Band bottom of a rectangular array of quantum dots with plane group pg

A particle in the infinite continuum has H = −∇²/(4π²) + V. The cell is spanned by perpendicular vectors of lengths 1 and 1.5. With centres in fractional coordinates, V = −12 in squares of side 0.3 (parallel to the axes) centred at (1/4, 3/4) and (3/4, 1/4); V = −6 in squares of side 0.2 (parallel to the axes) centred at (0.3, 0.3) and (0.7, 0.8); and V = 0 elsewhere. Bound its least energy E₀.

Bounds are rounded outwards (lower ones down, upper ones up), and each term in a sum's upper bound is rounded up. Percentage widths come from the printed numbers.

The squares fill f = 2×0.3²/1.5 ≈ 0.1200 and 2×0.2²/1.5 ≈ 0.05333 of the cell. So ⟨V⟩ ≈ −1.760, its variance is σ² ≈ 16.1024, and −12 ≤ E₀ ≤ −1.76. Wave vectors are listed in the reciprocal basis, so exp(2πi G·r) is periodic for integers G = (h, j), and |G|² = h² + (4/9)j². The ground state is periodic, and every wave but the constant has kinetic energy t = |G|² ≥ 4/9. Temple's bound fails, since 4/9 − 12 doesn't exceed ⟨V⟩. Capping all those t at 4/9 lowers H to 4/9 + V minus 4/9 times the projector on the constant. So E is a lower bound if 4/9 + V − E is positive, with harmonic mean at least 4/9. At E = −11.62 that mean is 1/(0.12/(4/9 − 0.38) + 0.05333/(4/9 + 5.62) + 0.82667/(4/9 + 11.62)) ≈ 0.516.

The Fourier coefficients are V(G) = Σ V f F S, where F is the product of sin x/x at x = π × side × each Cartesian component of G, and S is the mean of exp(−2πi G·r) over the centres. Let w sum |V(G)|² over a set of equivalent G, so that by Parseval the w total σ². Among the first shells, it vanishes for (0, 1) and (0, 3). Off the constant, H ≥ t − 12, so by the Schur complement any E below −104/9 with Σ w/(t − 12 − E) ≤ ⟨V⟩ − E is a lower bound. Try E = −11.56, with F and w calculated from unrounded values:

G | count | t | F | S | w | w/(t − 0.44) ≤
(1, 0) | 2 | 1 | 0.858, 0.935 | 0, −0.309 | 0.01711 | 0.031
(1, 1) | 4 | 13/9 | 0.803, 0.908 | 1, −0.905 + 0.294i | 3.2220 | 3.208
(0, 2) | 2 | 16/9 | 0.757, 0.887 | −1, −0.809 + 0.588i | 3.5377 | 2.645
(1, 2) | 4 | 25/9 | 0.650, 0.830 | 0, 0.25 − 0.182i | 0.02693 | 0.012
(2, 0) | 2 | 4 | 0.505, 0.757 | −1, −0.809 | 1.7020 | 0.479
(2, 1) | 4 | 40/9 | 0.472, 0.735 | 0, 0.559 − 0.182i | 0.07643 | 0.020

The remaining 7.5202, or 47% of σ², has t ≥ 5 and adds at most 1.650. The total, 8.045, is under ⟨V⟩ − E ≥ 9.799, so E₀ ≥ −11.56, which beats −11.62.

Now keep all waves below t = Λ, and write [g] for a function's matrix in them. Schur's bound subtracts ([V²] − [V]²)/(Λ − 12 − E) from [V]. Capping the kinetic energy at Λ replaces [V] by [1/(Λ + V − E)]⁻¹ − Λ + E, since a positive g is at least [1/g]⁻¹. Either way, E is a lower bound if t plus that matrix has no eigenvalue below E.

waves | Λ | Ritz (upper) | Schur | capped | width/(⟨V⟩ − E₀) | time
1 | 4/9 | −1.76 | −12.99 | −11.62 | 140% | 3 ms
9 | 16/9 | −4.44 | −13.84 | −10.67 | 89% | 4 ms
27 | 52/9 | −7.71 | −11.83 | −9.45 | 25% | 11 ms
65 | 136/9 | −8.71 | −9.21 | −8.99 | 4.0% | 12 ms
199 | 388/9 | −8.779 | −8.854 | −8.841 | 0.88% | 95 ms
599 | 128 | −8.793 | −8.808 | −8.807 | 0.20% | 1.8 s

So −8.807 ≤ E₀ ≤ −8.793. The table's percentages take ⟨V⟩ − E₀ as 7.033. From 65 waves on, the width falls about as Λ^−1.4. The Ritz state has kinetic energy 2.4, and 93% and 0.00086% of its weight in the two sets of squares, which fill 12% and 5.3%.

Second-order perturbation theory has Σw/t ≈ 0.0171 + 2.2306 + 1.9900 + 0.0097 + 0.4255 + 0.0172, plus at most 1.505. Its energy, in [−7.96, −6.45], is provably too high.

At other strengths:

V scaled by | ⟨V⟩ | capped, one wave | E₀ from 199 waves
−1 | 1.76 | 0.07 | [0.462, 0.472]
0.25 | −0.44 | −2.62 | [−1.108, −1.101]
1 | −1.76 | −11.62 | [−8.841, −8.779]
4 | −7.04 | −47.61 | [−44.02, −43.71]